Closed-walk bounds for the Γ-matrix Kitaev model on a five-coordinated tetragonal net, K = (3, 3, 2)

Spins 3/2, each with five anticommuting Hermitian matrices Γ that square to 1, sit on an infinite five-coordinated tetragonal net. Its 3D cell has eight sites (A1 to A8), and A8(−1,−1,0) is A8 shifted by (−1,−1,0) cells. Each cell's 20 bonds form three symmetry classes:
class 1, K₁ = 3: A1–A3, A2–A8(−1,−1,0), A4–A7, A5–A6 (making dimers)
class 2, K₂ = 3: A1–A2, A1–A2(1,0,0), A3–A8, A3–A8(−1,0,0), A4–A5(−1,0,0), A4–A5(−1,1,0), A6–A7, A6–A7(0,−1,0) (making chains)
class 3, K₃ = 2: A1–A7(1,1,0), A1–A7(1,1,−1), A2–A5, A2–A5(0,0,−1), A3–A4, A3–A4(0,0,−1), A6–A8(0,−2,0), A6–A8(0,−2,1) (making chains)
A site uses a different Γ for each of its bonds in H = Σ K ΓᵢΓⱼ. Bound the ground-state energy per site, e, without assuming a flux sector.

Bounds are rounded outwards (lower ones down, upper ones up). Gaps come from the printed bounds.

Kitaev's mapping turns H into free Majorana fermions with conserved bond signs uᵢⱼ = −uⱼᵢ = ±1. For the best signs, e = −⟨|ε|⟩/2, averaged over the eigenvalues ε of Mᵢⱼ = iKuᵢⱼ. Row sums show |ε| ≤ 13. The moments μₙ = ⟨εⁿ⟩ count closed walks, and odd loops cancel against their reverses. Let w₁, w₂, w₃ be the mean product of iu around these loops, from −1 (π flux) to 1:
w₁: A1–A3–A8–A3(1,0,0)–A1(1,0,0)–A2(1,0,0), four hexagons a cell
w₂: A1–A2–A5–A2(0,0,1)–A1(0,0,1)–A7(1,1,0), eight hexagons a cell
w₃: A1–A3–A4–A3(0,0,1)–A1(0,0,1)–A7(1,1,0), four hexagons a cell
With ΣK² = 35 at A1,
  μ₂ = 35
  μ₄ = 2175
  μ₆ = 161255 + 4374w₁ + 1728w₂ + 864w₃
  μ₈ = 13074175 + 909792w₁ + 405504w₂ + 202752w₃ + 451008v
where −1 ≤ v ≤ 1 averages the 104 further loops a cell that 8 steps can trace.

Cauchy–Schwarz gives e ≥ −√μ₂/2 ≥ −2.9581. An even polynomial that touches t = |ε| from above at 4 and 9 uses more:
  265680 + 26365t² − 230t⁴ + t⁶ − 158184t = (t − 4)²(t − 9)²(205 + 26t + t²) ≥ 0.
Averaging gives 158184⟨|ε|⟩ ≤ 849460 + 4374w₁ + 1728w₂ + 864w₃, which is at most 856426, at w₁ = 1, w₂ = 1 and w₃ = 1. So e ≥ −428213/158184 > −2.7071.

For a trial sector, take u = 1 along each bond as listed, but −1 on A1–A2(1,0,0), A3–A8, A4–A5(−1,1,0), A6–A7, A1–A7(1,1,0), A2–A5, A3–A4 and A6–A8(0,−2,0), repeated in every cell. Then w₁ = 1, w₂ = 1 and w₃ = 1, and this sector has μ₄ = 2175 and μ₆ = 168221. Hölder's inequality gives e ≤ −√(μ₂³/μ₄)/2 ≤ −2.2199, and polynomials under |ε| of degree 8 and 32 give −2.4986 and −2.6408. An uncertified band sum is −2.6472.

Any even polynomial above |ε| on [0, 13] bounds e from below once every loop is given its worst flux. A linear program picks one of each degree, and Sturm's theorem checks it. The last two columns describe the uncertified optimum, and like the gap they use the loop relations.
degree | loop types | e ≥ | with loop relations | relative gap to −2.6408 | touches at t | w₁, w₂, w₃
2 | 0 | −2.9581 | −2.9581 | 12% | 5.9 | –
4 | 0 | −2.8355 | −2.8355 | 7.4% | 5.3, 13.0 | –
6 | 3 | −2.7066 | −2.7066 | 2.5% | 3.9, 9.1 | 1, 1, 1
8 | 15 | −2.6978 | −2.6933 | 2.0% | 3.6, 8.7, 13.0 | 1, 1, 1
10 | 85 | −2.6923 | −2.6707 | 1.1% | 3.1, 7.0, 9.8 | 1, 1, 1
The 722 loop relations at degree 10 are among the linear inequalities that follow when two loops' signs fix that of a third.

The best lower bound is the table's entry for degree 10 with loop relations, from a separate polynomial that isn't printed. So −2.6707 ≤ e ≤ −2.6408. At degree 10 with the loop relations, w₁ ≤ −0.4 would force e ≥ −2.6406, so over 30% of those hexagons have zero flux. The 0.0299 between the bounds is too wide for this energy argument to fix the sign of w₁, w₂ or w₃.